LiHe₄¹⁰⁺ as an even chain of five, lowest π state: a lower bound from the local energy of a combination of Slater functions

An electron moves around these fixed nuclei, with positions (x, y, z) in bohr:
  1: charge 3 at (0, 0, −1.63)
  2: charge 2 at (0, 0, −0.43)
  3: charge 2 at (0, 0, 0.77)
  4: charge 2 at (0, 0, 1.97)
  5: charge 2 at (0, 0, 3.17)
E is the lowest level that is odd in x. In atomic units, without the constant repulsion between the nuclei, H = −∇²/2 + V, where V is the sum over the nuclei of −(charge)/(distance from the nucleus). The lowest such state is χ = x times a positive function, as it has no nodes beyond those that its symmetry forces. Since ∇²χ = 0, ∇²(χf) = χΔf, where Δf = ∇²f + 2∇χ·∇f/χ.
A variational calculation with many Gaussians gives E ≈ −4.833 (computed). The task is to prove a lower bound without a basis set.

Terms that are alike share a coefficient, and are written as sums:
  Σ is over all the nuclei
  Σ_A is over nucleus 1
  Σ_B is over nucleus 2
  Σ_C is over nucleus 3
  Σ_D is over nucleus 4
  Σ_F is over nucleus 5
  Σ_K is over the pair (1, 2), 1.2 apart
  Σ_L is over the pair (2, 3), 1.2 apart
  Σ_M is over the pair (3, 4), 1.2 apart
  Σ_N is over the pair (4, 5), 1.2 apart
Inside a sum, a is the electron's distance from the first nucleus and b from the second. So |∇a| = 1 and Δa = 4/a, and c = ∇a·∇b is the cosine of the angle between the directions to the two nuclei. Also r² = x² + y² + z².

For a positive function P, which may have cusps but no kink across a surface, the local energy of φ = χP is
  W = Hφ/φ = V − ΔP/(2P).
For any state ψ of this symmetry, integration by parts gives ⟨ψ|H − W|ψ⟩ = ∫|∇ψ − ψ∇φ/φ|²/2 ≥ 0, so E ≥ inf W (Barta's inequality). If P is a linear combination of fixed functions, W ≥ a given bound is one linear constraint on the coefficients for each point, so the best bound comes from linear programs, and needs no integrals. Only a few constraints are active. Adding a multiple of f to P changes W at the rate ((V − W)f − Δf/2)/P. The sum of these rates, weighted by the active constraints' Lagrange multipliers, is the rate at which the best bound starts to change, so it gives the coefficient's sign. The exception is an f that outgrows P far away, as a negative coefficient would then make P negative. Limits are for ε → 0⁺. Where W diverges, the constraint is that its leading coefficient is not negative, and the rates are those of that coefficient. The rates use the printed coefficients. Multipliers and optimized values are only computed. The multipliers add up to 1, apart from those where W diverges, and negligible ones are left out. “Proved” means that P > 0 and W ≥ the bound were verified for all configurations by interval arithmetic on boxes, with 1/r as a coordinate far away, and with each pole bounded through its coefficient. Proved bounds are rounded down, and the gaps and their percentages come from the bounds and E as printed.

Far away, W tends to −k²/2 if P falls off as exp(−kr), so the bound can only approach E if k ≤ √(−2E) ≈ 3.11. Start with equal orbitals on all the nuclei, P = Σ(exp(−2.9a)). At a nucleus, W has a pole with coefficient 5.8/P minus the charge. For one nucleus of each kind:
  nucleus 1: P ≈ 1.032, coefficient 2.620
  nucleus 2: P ≈ 1.063, coefficient 3.456
  nucleus 3: P ≈ 1.064, coefficient 3.451
  nucleus 4: P ≈ 1.063, coefficient 3.456
  nucleus 5: P ≈ 1.032, coefficient 3.620
No pole is negative, and E ≥ −5.96 is proved, which leaves a gap of 1.1 to the computed E. W is lowest at (1.4, 0, 0.2), 1.5 from nuclei 2 and 3, which is constraint (1).

Each new term comes from a scan of simple ones, with exponents and constants sized from the variational calculation. Every candidate in turn is added, with all the coefficients roughly optimized, and is set aside if that fails or makes them very large. One of the rest is picked by how close its bound comes to the computed E, with a penalty for a long formula. The other candidates shown are sampled afterwards, favouring those that gain, but leaving out any that beat it or nearly tie. Pairs of the candidates shown are tried too, though some may be skipped. A pair is kept only if it looks clearly better than those tried that include the term picked and have no tiny coefficient. The search also tries dropping a term that it added earlier. These tries are reported only when they are adopted.

Round 1. About 150 candidates are tried for a term βf, including these:
  f = Σ_C(a³ exp(−2.9a)), Δf = Σ_C((18a − 29a² + 8.41a³) exp(−2.9a)). It outgrows P far away, so β ≥ 0.
  f = Σ_D(exp(−4a)), Δf = Σ_D((16 − 16/a) exp(−4a)).
  f = Σ_L((a + b)² exp(−1.45a − 1.45b)), Δf = Σ_L((8(a + b)/a − 5.8(a + b)²/a + 8(a + b)/b − 5.8(a + b)²/b + 4(1 + c) − 11.6(1 + c)(a + b) + 4.205(1 + c)(a + b)²) exp(−1.45a − 1.45b)). It outgrows P far away, so β ≥ 0.
  f = z exp(−4√(3 + r²)), Δf = (16r²z/(3 + r²) + 4r²z/((3 + r²)√(3 + r²)) − 28z/√(3 + r²)) exp(−4√(3 + r²)).
With all the coefficients optimized again:
  f | rate at (1) | best β | bound
  Σ_C(a³ exp(−2.9a)) | 3.2 | 0.24 | −5.77
  Σ_D(exp(−4a)) | −0.018 | no gain (meaning under about 1% of what is left to gain)
  Σ_L((a + b)² exp(−1.45a − 1.45b)) | 8.0 | 0.12 | −5.63
  z exp(−4√(3 + r²)) | 0.0031 | 12 | −5.93
Keep Σ_L((a + b)² exp(−1.45a − 1.45b)), so that P = Σ(exp(−2.9a)) + β Σ_L((a + b)² exp(−1.45a − 1.45b)).
With β = 0.1, E ≥ −5.65 is proved, which leaves a gap of 0.82.
At the optimum, the active constraint is:
  (1) (0.663, 0, 0.167), 0.89 from nucleus 2: multiplier 1

Round 2. About 150 candidates are tried for a term γf, including these:
  f = Σ_F(a³ exp(−2.9a)), Δf = Σ_F((18a − 29a² + 8.41a³) exp(−2.9a)). It outgrows P far away, so γ ≥ 0.
  f = Σ_M(ab exp(−5a − 5b)), Δf = Σ_M((4a/b + 4b/a − 10a(3 + c) − 10b(3 + c) + 2c + 50ab(1 + c)) exp(−5a − 5b)).
  f = Σ_N(exp(−1.45a − 1.45b)), Δf = Σ_N((−5.8/a − 5.8/b + 4.205(1 + c)) exp(−1.45a − 1.45b)).
  f = Σ_M(a² exp(−2.9b)), Δf = Σ_M((10 − 11.6a²/b + 8.41a² − 11.6ac) exp(−2.9b)).
  f = Σ_B(a exp(−10a)), Δf = Σ_B((4/a − 60 + 100a) exp(−10a)).
  f = Σ_M(exp(−1.45a − 2.9b)), Δf = Σ_M((−5.8/a − 11.6/b + 2.1025(5 + 4c)) exp(−1.45a − 2.9b)).
With all the coefficients optimized again:
  f | rate at (1) | best γ | bound
  Σ_F(a³ exp(−2.9a)) | −0.055 | no gain
  Σ_M(ab exp(−5a − 5b)) | −0.00015 | no gain
  Σ_N(exp(−1.45a − 1.45b)) | −0.015 | −0.59 | −5.62
  Σ_M(a² exp(−2.9b)) | −0.064 | no gain
  Σ_B(a exp(−10a)) | −0.014 | −6.4 | −5.57
  Σ_M(exp(−1.45a − 2.9b)) | −0.028 | −0.48 | −5.62
Keep Σ_B(a exp(−10a)), so that P = Σ(exp(−2.9a)) + β Σ_L((a + b)² exp(−1.45a − 1.45b)) + γ Σ_B(a exp(−10a)).
With γ = −6 and β = 0.2, E ≥ −5.59 is proved, which leaves a gap of 0.76.

Round 3. So far k = 2.9. Try other values in P = Σ(exp(−ka)) + β Σ_L((a + b)² exp(−0.5ka − 0.5kb)) + γ Σ_B(a exp(−10a)), optimizing the coefficients for each:
  k = 2.2: −5.77
  k = 2.4: −5.49
  k = 2.7: −5.54
  k = 2.9: −5.57
  k = 3.1: −5.73
Keep k = 2.4, so that P = Σ(exp(−2.4a)) + β Σ_L((a + b)² exp(−1.2a − 1.2b)) + γ Σ_B(a exp(−10a)).
With γ = −5 and β = 0, E ≥ −5.5 is proved, which leaves a gap of 0.67.

Round 4. About 140 candidates are tried for a term δf, including these:
  f = Σ_A(a exp(−10a)), Δf = Σ_A((4/a − 60 + 100a) exp(−10a)).
  f = Σ_M((a + b)² exp(−1.2a − 1.2b)), Δf = Σ_M((8(a + b)/a − 4.8(a + b)²/a + 8(a + b)/b − 4.8(a + b)²/b + 4(1 + c) − 9.6(1 + c)(a + b) + 2.88(1 + c)(a + b)²) exp(−1.2a − 1.2b)).
  f = z exp(−4√(3 + r²)).
  f = Σ_K(ab exp(−1.2a − 1.2b)), Δf = Σ_K((4a/b + 4b/a − 2.4a(3 + c) − 2.4b(3 + c) + 2c + 2.88ab(1 + c)) exp(−1.2a − 1.2b)).
  f = Σ_L((a² − b²) exp(−4a)), Δf = Σ_L((−32a + 16b²/a + 16a² − 16b² + 16bc) exp(−4a)).
With all the coefficients optimized again:
  f | best δ | bound
  Σ_A(a exp(−10a)) | −3.7 | −5.46
  Σ_M((a + b)² exp(−1.2a − 1.2b)) | no gain
  z exp(−4√(3 + r²)) | 82 | −5.44
  Σ_K(ab exp(−1.2a − 1.2b)) | no gain
  Σ_L((a² − b²) exp(−4a)) | −0.017 | −5.46
Keep z exp(−4√(3 + r²)), so that P = Σ(exp(−2.4a)) + β Σ_L((a + b)² exp(−1.2a − 1.2b)) + γ Σ_B(a exp(−10a)) + δz exp(−4√(3 + r²)).
With δ = 80, γ = −5 and β = 0, E ≥ −5.46 is proved, which leaves a gap of 0.63.

Round 5. The term Σ_L((a + b)² exp(−1.2a − 1.2b)) now adds little, as the others alone can reach −5.44.
Drop it, so that P = Σ(exp(−2.4a)) + γ Σ_B(a exp(−10a)) + δz exp(−4√(3 + r²)).
With δ = 80 and γ = −5, E ≥ −5.46 is proved, which leaves a gap of 0.63.

Round 6. About 140 candidates are tried for a term βf, including these:
  f = Σ_K(exp(−2.4b)/(3 + a)), Δf = Σ_K((−9.6/(b(3 + a)) + 5.76/(3 + a) − 4/(a(3 + a)²) + 4.8c/(3 + a)² + 2/(3 + a)³) exp(−2.4b)).
  f = Σ_N(exp(−2.4a − 1.2b)), Δf = Σ_N((−9.6/a − 4.8/b + 1.44(5 + 4c)) exp(−2.4a − 1.2b)).
  f = Σ_N(ab exp(−2a − 2b)), Δf = Σ_N((4a/b + 4b/a − 12a − 12b + 2c + 8ab − 4ac − 4bc + 8abc) exp(−2a − 2b)).
  f = z² exp(−4√(1 + r²)), Δf = (2 + 16r²z²/(1 + r²) + 4r²z²/((1 + r²)√(1 + r²)) − 36z²/√(1 + r²)) exp(−4√(1 + r²)).
With all the coefficients optimized again:
  f | best β | bound
  Σ_K(exp(−2.4b)/(3 + a)) | 3.1 | −5.34
  Σ_N(exp(−2.4a − 1.2b)) | no gain
  Σ_N(ab exp(−2a − 2b)) | no gain
  z² exp(−4√(1 + r²)) | 1.3 | −5.44
Keep Σ_K(exp(−2.4b)/(3 + a)), so that P = Σ(exp(−2.4a)) + γ Σ_B(a exp(−10a)) + δz exp(−4√(3 + r²)) + β Σ_K(exp(−2.4b)/(3 + a)).
With β = 3, δ = 100 and γ = −9, E ≥ −5.35 is proved, which leaves a gap of 0.52.

So far, P = Σ(exp(−2.4a)) − 9 Σ_B(a exp(−10a)) + 100z exp(−4√(3 + r²)) + 3 Σ_K(exp(−2.4b)/(3 + a))
gives E ≥ −5.35. The gap is 11% of the binding energy, −E.

The search went further. Those steps are left out, as each gained little or was not proved, but they did lead to a better bound. The best one proved is E ≥ −5.27, which leaves a gap of 0.44, and comes from
  P = Σ(exp(−2.4a)) + 150z exp(−4√(3 + r²)) + 4.1 Σ_K(exp(−2.4b)/(3 + a)) − 0.9 Σ_B(exp(−4a)) + 0.2 Σ_M((b² − a²) exp(−4b)).